How low can the lattice energy of rigid-ion K₂SiF₆ be, over all crystal structures?

Ions are modelled as classical hard spheres with central point charges: K⁺ of radius 1.4 Å, Si⁴⁺ of radius 0.35 Å and F⁻ of radius 1.35 Å. Two ions that don't overlap have the energy Z_i Z_j/r, with r in Å, so the unit is e²/(4πε₀ Å), about 14.4 eV. The radii only define a model, which needn't reproduce a real compound. Bound E₀, the infimum of the Ewald energy per formula unit over all periodic arrangements with the composition K₂SiF₆, at any density and with any cell.

Bounds are rounded outwards (lower ones down, upper ones up), and the separate crystals' energies up. Gaps come from the printed bounds, as does the final percentage saved, which is rounded up.

Onsager spreads each charge over its ion's surface. By Newton's theorem no pair energy changes, and the total with the self-energies Z²/(2R) is a nonnegative field energy. So E₀ ≥ −(2/1.4 + 16/0.35 + 6/1.35)/2 ≈ −(1.4286 + 45.7143 + 4.4444)/2 ≥ −25.8. Shells of like sign may overlap, since that only lowers their repulsion. So the cations' shells can grow by δ if the anions' shrink by δ. The best δ solves 2/(1.4 + δ)² + 16/(0.35 + δ)² = 6/(1.35 − δ)², and δ = 0.71 gives E₀ ≥ −(2/2.11 + 16/1.06 + 6/0.64)/2 ≈ −(0.9479 + 15.0943 + 9.375)/2 ≥ −12.71.

The contact distances are K–K 2.8, K–Si 1.75, K–F 2.75, Si–Si 0.7, Si–F 1.7, F–F 2.7, and the radius ratios are 1.04 and 0.26. Each structure type (or its antitype) below has its free parameters tuned within a range and is shrunk until ions touch. Only the nearest shells are listed.
type | F around K | F around Si | touching, to 0.5% | volume (Å³) | E, at most
K₂PtCl₆ | 12 at 3.14, 12 at 5.17 | 6 at 1.91, 24 at 5.08 | F–F | 173 | −8.40
The first is Fm-3m with a = 8.839, K at (1/4, 1/4, 1/4), Si at (0, 0, 0), F at (0.216, 0, 0). Separate crystals, 2 KF (CsCl type, −0.64 each) + SiF₄ (SiF₄ type, −7.50), give −8.78, which is lower.
The K₂PtCl₆ type lies 4.31 above the better smearing bound. No shells overlap in it, so all of that is field energy.

More generally, replace each pair energy by a smooth h_ij(r) that is no larger beyond contact. If the matrix of Fourier transforms ĥ_ij(k) is positive semidefinite, the sum of h over all pairs and self-pairs is a sum of squares over k, so E₀ ≥ −[2h_KK(0) + h_SiSi(0) + 6h_FF(0)]/2. A semidefinite program takes h_ij as a Gaussian-smoothed pair energy plus a polynomial in r² times a Gaussian, and interval arithmetic verifies it. Its dual is the relaxed optimum, a set of neighbour shells (uncertified, and counted only above 0.02 neighbours) that no crystal need have. Gaps are relative to the best lattice energy found.
method | F touching K | F touching Si | h_KK(0), h_SiSi(0), h_FF(0) | lower bound | gap | seconds (per Gaussian width)
ionic radii | – | – | 0.714, 45.714, 0.741 | −25.8 | 194% | –
shifted radii | – | – | 0.474, 15.094, 1.563 | −12.71 | 45% | –
degree 3 | 0 | 8.21 | 0.477, 10.281, 1.554 | −10.28 | 17% | 1.5
degree 7 | 1.64 | 7.5 | 0.393, 10.481, 1.455 | −10.00 | 14% | 2.4
degree 15 | 1.8 | 7.42 | 0.388, 10.436, 1.457 | −9.98 | 14% | 5.5
degree 23 | 1.79 | 7.42 | 0.388, 10.435, 1.457 | −9.98 | 14% | 8.3
So −9.98 ≤ E₀ ≤ −8.78.

nearest shells | relaxed optimum | K₂PtCl₆ type
K around K | 5.96×10⁴ at 10.23 | 6 at 4.42, 12 at 6.25
Si around K | 1.15 at 4.54, 1.37 at 5.57 | 4 at 3.83, 12 at 7.33
F around K | 1.79 at 2.75, 5.97 at 4.85 | 12 at 3.14, 12 at 5.17
Si around Si | 5.32 at 3.53, 9.93 at 4.44 | 12 at 6.25, 6 at 8.84
F around Si | 7.42 at 1.70, 36.5 at 3.81 | 6 at 1.91, 24 at 5.08
F around F | 11.8 at 2.70, 16.8 at 4.23 | 4 at 2.70, 4 at 3.55
Without the hard cores between like charges, the bound falls to −11.44, and the optimum has F–F pairs at 1.71.

So forming K₂SiF₆ from the separate crystals above can save at most 14% of their lattice energy.